Sums of squares for a spin-½ chain with XXZ, ZYY, ZZ and Z terms

Each site n ∈ ℤ has a spin ½, with Pauli matrices Xₙ, Yₙ, Zₙ, and

H = Σₙ [−XₙXₙ₊₁Zₙ₊₂ − 0.5 (ZₙYₙ₊₁Yₙ₊₂ + Zₙ) − 0.25 ZₙZₙ₊₁].

Bound the ground-state energy per site, e, by writing H as a constant plus squares.

Bounds are rounded outwards (lower ones down, upper ones up), but values after ≈ are rounded to the nearest. Gaps come from the printed numbers, unless stated otherwise.

Term by term, e ≥ −2.25. Anticommuting terms do better, with a term shared among its translates where that helps: (−0.5X₁X₂Z₃ − 0.5X₂X₃Z₄ − 0.5Z₂)² = 0.75 and (−0.25Z₁Y₂Y₃ − 0.25Z₃Y₄Y₅ − 0.25Z₃Z₄)² = 0.1875, so e ≥ −√0.75 − √0.1875 ≥ −1.300.

A square A†A has a nonnegative mean, and a Pauli string's lies in [−1, 1]. Write ≃ for equality once summed over translates.
A = 6 − 6Z₃ + 7iX₂Y₃ − 8Z₁Y₂Y₃ + 4X₂X₃Z₄ has A†A = 201 − 72Z₃ − 112Z₁Z₂ − 84X₂X₃ − 56Z₃Z₄ − 96Z₁Y₂Y₃ + 48X₂X₃Z₄ + 64Z₁Z₂Z₃Z₄ ≃ 201 − 72Z₁ − 84X₁X₂ − 168Z₁Z₂ + 48X₁X₂Z₃ − 96Z₁Y₂Y₃ + 64Z₁Z₂Z₃Z₄.
B = 8 − 3Z₃ − 3X₁X₂Z₃ − 3Z₁Y₂Y₃ − 2X₂X₃Z₄ − 4X₃X₄Z₅ has B†B = 111 − 48Z₃ + 18X₁X₂ − 48X₁X₂Z₃ − 48Z₁Y₂Y₃ − 32X₂X₃Z₄ − 64X₃X₄Z₅ − 12Z₁Z₂Z₃Z₄ ≃ 111 − 48Z₁ + 18X₁X₂ − 144X₁X₂Z₃ − 48Z₁Y₂Y₃ − 12Z₁Z₂Z₃Z₄.
The summand of H is then ≃ (1/672) A†A + (5/672) B†B − 9/8 − (1/28) Z₁ − (1/112) X₁X₂ − (1/168) Z₁Z₂Z₃Z₄, so e ≥ −9/8 − 1/28 − 1/112 − 1/168 = −395/336 ≈ −1.1756.

A better choice:
C = 5 − Z₂ − 3Z₃ + 2iX₂Y₃ − 4Z₁Y₂Y₃ − 2Z₂Y₃Y₄ has C†C = 59 − 10Z₂ − 30Z₃ − 16Z₁Z₂ − 12X₂X₃ + 4Y₂Y₃ + 6Z₂Z₃ + 4Y₃Y₄ + 8Y₂Y₄ − 40Z₁Y₂Y₃ − 20Z₂Y₃Y₄ ≃ 59 − 40Z₁ − 12X₁X₂ + 8Y₁Y₂ − 10Z₁Z₂ + 8Y₁Y₃ − 60Z₁Y₂Y₃.
D = 8 − 2Z₁ − 3Z₃ − iX₁Y₂ + 2iX₂Y₃ − 3X₁X₂Z₃ − 5Z₁Y₂Y₃ − 3X₃X₄Z₅ has D†D = 125 − 32Z₁ − 48Z₃ + 18X₁X₂ − 4Y₁Y₂ − 20Z₁Z₂ − 12X₂X₃ + 20Y₂Y₃ − 6Z₂Z₃ − 12X₁X₃ − 10Y₁Y₃ + 12Z₁Z₃ − 48X₁X₂Z₃ − 80Z₁Y₂Y₃ − 48X₃X₄Z₅ + 12X₂Z₃X₄Z₅ + 12Z₁X₃X₄Z₅ ≃ 125 − 80Z₁ + 6X₁X₂ + 16Y₁Y₂ − 26Z₁Z₂ − 12X₁X₃ − 10Y₁Y₃ + 12Z₁Z₃ − 96X₁X₂Z₃ − 80Z₁Y₂Y₃ + 12X₁Z₂X₃Z₄ + 12Z₁X₃X₄Z₅.
E = 9 + 3Z₁ − 4Z₂ − Z₃ − 3iY₁X₂ − 3iX₂Y₃ − 5X₁X₂Z₃ − 7X₂X₃Z₄ − 5X₃X₄Z₅ has E†E = 224 + 54Z₁ − 72Z₂ − 18Z₃ − 8X₁X₂ − 24Y₁Y₂ − 24Z₁Z₂ + 6X₂X₃ − 24Y₂Y₃ + 8Z₂Z₃ − 42Z₃Z₄ + 30X₁X₃ + 18Y₁Y₃ − 36Z₁Z₃ − 90X₁X₂Z₃ − 126X₂X₃Z₄ − 90X₃X₄Z₅ − 42Z₁X₂X₃Z₄ − 30X₂Z₃X₄Z₅ + 40Z₂X₃X₄Z₅ − 30Z₁X₃X₄Z₅ ≃ 224 − 36Z₁ − 2X₁X₂ − 48Y₁Y₂ − 58Z₁Z₂ + 30X₁X₃ + 18Y₁Y₃ − 36Z₁Z₃ − 306X₁X₂Z₃ − 30X₁Z₂X₃Z₄ − 2Z₁X₂X₃Z₄ − 30Z₁X₃X₄Z₅.
The summand of H is then ≃ 0.0017 C†C + 0.0046 D†D + 0.00183 E†E − 1.08522 + 0.00188 Z₁ − 0.00354 X₁X₂ + 0.00064 Y₁Y₂ − 0.00726 Z₁Z₂ + 0.0003 X₁X₃ − 0.00054 Y₁Y₃ + 0.01068 Z₁Z₃ + 0.00158 X₁X₂Z₃ − 0.03 Z₁Y₂Y₃ − 0.0003 X₁Z₂X₃Z₄ + 0.00366 Z₁X₂X₃Z₄ − 0.0003 Z₁X₃X₄Z₅, so e ≥ −1.1459, after subtracting the sizes of the leftover strings.

Matrix-product states of bond dimension χ give e ≤ −0.887 (χ = 2), −0.927 (χ = 4), −0.935 (χ = 8), −0.937 (χ = 16) and −0.938 (χ = 32). From its unrounded means, the best has ⟨C†C⟩ = 12.5, ⟨D†D⟩ = 15.7 and ⟨E†E⟩ = 34.3. With their weights these contribute 0.021 + 0.072 + 0.063 = 0.156 to its excess of about 0.208 over −1.1459, and the leftover strings the rest. The best product state found has −0.8480, which puts the correlation energy at about 0.0900. Gaps to −0.938 below are fractions of that.

A semidefinite program finds the best squares built from all strings, of limited length, in a window of sites, with leftover terms of H bounded by their size:

most factors | most sites spanned | window | strings | e ≥ | gap | time
1 | 1 | 4 | 13 | −2.25 | 15× | 0.02 s
1 | 1 | 12 | 37 | −2.25 | 15× | 0.03 s
2 | 2 | 4 | 40 | −1.215 | 308% | 0.03 s
2 | 2 | 10 | 112 | −1.175 | 263% | 0.1 s
2 | 3 | 6 | 100 | −1.050 | 124% | 0.1 s
3 | 3 | 4 | 112 | −1.117 | 199% | 0.09 s
3 | 3 | 6 | 208 | −0.975 | 41% | 0.7 s
2 | 3 | 10 | 184 | −1.037 | 110% | 0.6 s
3 | 3 | 8 | 304 | −0.966 | 31% | 4 s
3 | 4 | 6 | 397 | −0.959 | 23% | 4 s

So −0.959 ≤ e ≤ −0.938. The lower bound comes from the row (3, 4, 6), by a separate certificate that is not printed. The row (3, 4, 6) falls from −0.959 to −0.960 when the squares may not use XₙXₙ₊₁Zₙ₊₂ anywhere. Dropping the identity, Zₙ, Xₙ, Yₙ, XₙXₙ₊₁, YₙXₙ₊₁Zₙ₊₂ or XₙYₙ₊₂Zₙ₊₃ alone widens its unrounded gap by under 3%. Other strings, which it uses no more than these, were not tested.

uncertified mean | best row's optimum | trial state
XₙXₙ₊₁Zₙ₊₂ | 0.461 | 0.432
ZₙYₙ₊₁Yₙ₊₂ | 0.434 | 0.377
ZₙZₙ₊₁ | 0.189 | 0.199
Zₙ | 0.466 | 0.536
XₙXₙ₊₁ | 0.284 | 0.337
YₙYₙ₊₁ | 0.249 | 0.278
XₙXₙ₊₂ | 0.090 | 0.181
YₙYₙ₊₂ | 0.102 | 0.169
ZₙZₙ₊₂ | 0.111 | 0.168